Rydberg blockade on a 16-site patch of the maple-leaf lattice, at detuning Δ = 0

16 atoms sit on a triangular grid of spacing 1 (dots are empty):
 1   2   3   .   .
   4   5   6   .   .
 7   .   8   9  10
  11  12   .   .  13
 .  14  15   .   .
   .  16   .   .   .
A radius of 1.9 blockades 43 pairs. No such pair may be doubly excited. In units of half the Rabi frequency, H = −Σ σˣᵢ − Δk on the allowed configurations, where k counts excited atoms and Δ = 0. Bound the lowest energy E₀.

Bounds, including those on Hψ/ψ, ⟨k⟩ and the cliques' levels, are rounded outwards (lower ones down, upper ones up). Widths come from the printed bounds.

Keeping the blockade only inside the cliques {1,2,4,5}, {3,6,8}, {7,11}, {9,10,13}, {12,14,15,16} enlarges the space, which can only lower the energy. Each clique is then a superatom whose drive grows as √size, with lowest level −√4 = −2, −√3 > −1.733 and −√2 > −1.415, so E₀ ≥ −2×2 − 2×1.733 − 1.415 = −8.881.

Off-diagonal elements are ≤ 0, so E₀ ≥ min Hψ/ψ for any ψ > 0 (Barta). The N(k) configurations with k excitations leave at most F(k) atoms free to be excited. Take ψ = 0.56ᵏ. Then Hψ/ψ (last column) is lowest for an excited set that leaves the most free:
k | N | such a set | its free atoms | F | −k/0.56 − 0.56F ≥
0 | 1 | {} | {1…16} | 16 | −8.96
1 | 16 | {13} | {1…8,11,12,14,15,16} | 13 | −9.07
2 | 77 | {13,16} | {1…8,11} | 9 | −8.62
3 | 135 | {1,3,10} | {11,12,14,15,16} | 5 | −8.16
4 | 74 | {1,3,11,16} | {9,10,13} | 3 | −8.83
5 | 8 | {1,3,9,11,16} | {} | 0 | −8.93
So this ψ gives E₀ ≥ −9.07. From above, ψ = 0.5ᵏ weights the rows by N×0.25ᵏ ≈ 1, 4, 4.81, 2.11, 0.289, 0.00781. The unrounded weights give ⟨k⟩ ≥ 1.730, so E₀ ≤ −(2/0.5)⟨k⟩ ≤ −6.92.

Now let ψ be any function of k. Barta gives E₀ ≥ −8.61 if every ratio r(k) = ψ(k+1)/ψ(k) has F(k)r(k) ≤ 8.61 − k/r(k−1). Rounding each down:
  r(0) = 8.61/16 → 0.538
  r(1) = (8.61 − 1/0.538)/13 → 0.519
  r(2) = (8.61 − 2/0.519)/9 → 0.528
  r(3) = (8.61 − 3/0.528)/5 → 0.585
  r(4) = (8.61 − 4/0.585)/3 → 0.59
and finally 8.61 − 5/0.59 ≈ 0.14 ≥ 0. This is a tridiagonal eigenproblem with squared off-diagonals (k+1)F(k) = 16, 26, 27, 20, 15. Rayleigh's upper bound replaces F(k) by its mean (k+1)N(k+1)/N(k), giving 16, 2²×77/16 ≈ 19.3, 3²×135/77 ≈ 15.8, 4²×74/135 ≈ 8.77, 5²×8/74 ≈ 2.70.

Barta's and Rayleigh's bounds, each optimized separately, with parameters counted after symmetry and widths relative to the 7.1389 that driving provably gains:
  ψ(k), from the two tridiagonal eigenvalues (5 parameters): [−8.6031, −6.9509], 23%
  a factor per excited atom (16 parameters): [−8.4857, −7.1022], 19%
  × a function of k (20 parameters): [−7.8288, −7.1115], 10%
  × a factor per free atom (34 parameters, 0.1 s): [−7.2719, −7.1371], 1.9%
  × pair factors at distance 2 in the blockade graph (77 parameters, 0.3 s): [−7.1896, −7.1384], 0.72%
  eigenvector (all 311 configurations): [−7.1390, −7.1389]

Elsewhere ψ(k) gives [−3.42, −3.09] at Δ = −4, [−14.75, −12.01] at Δ = 2 and [−100.75, −100.13] at Δ = 20. For large Δ the ends approach −5Δ − 15/Δ and −5Δ − 2.70/Δ.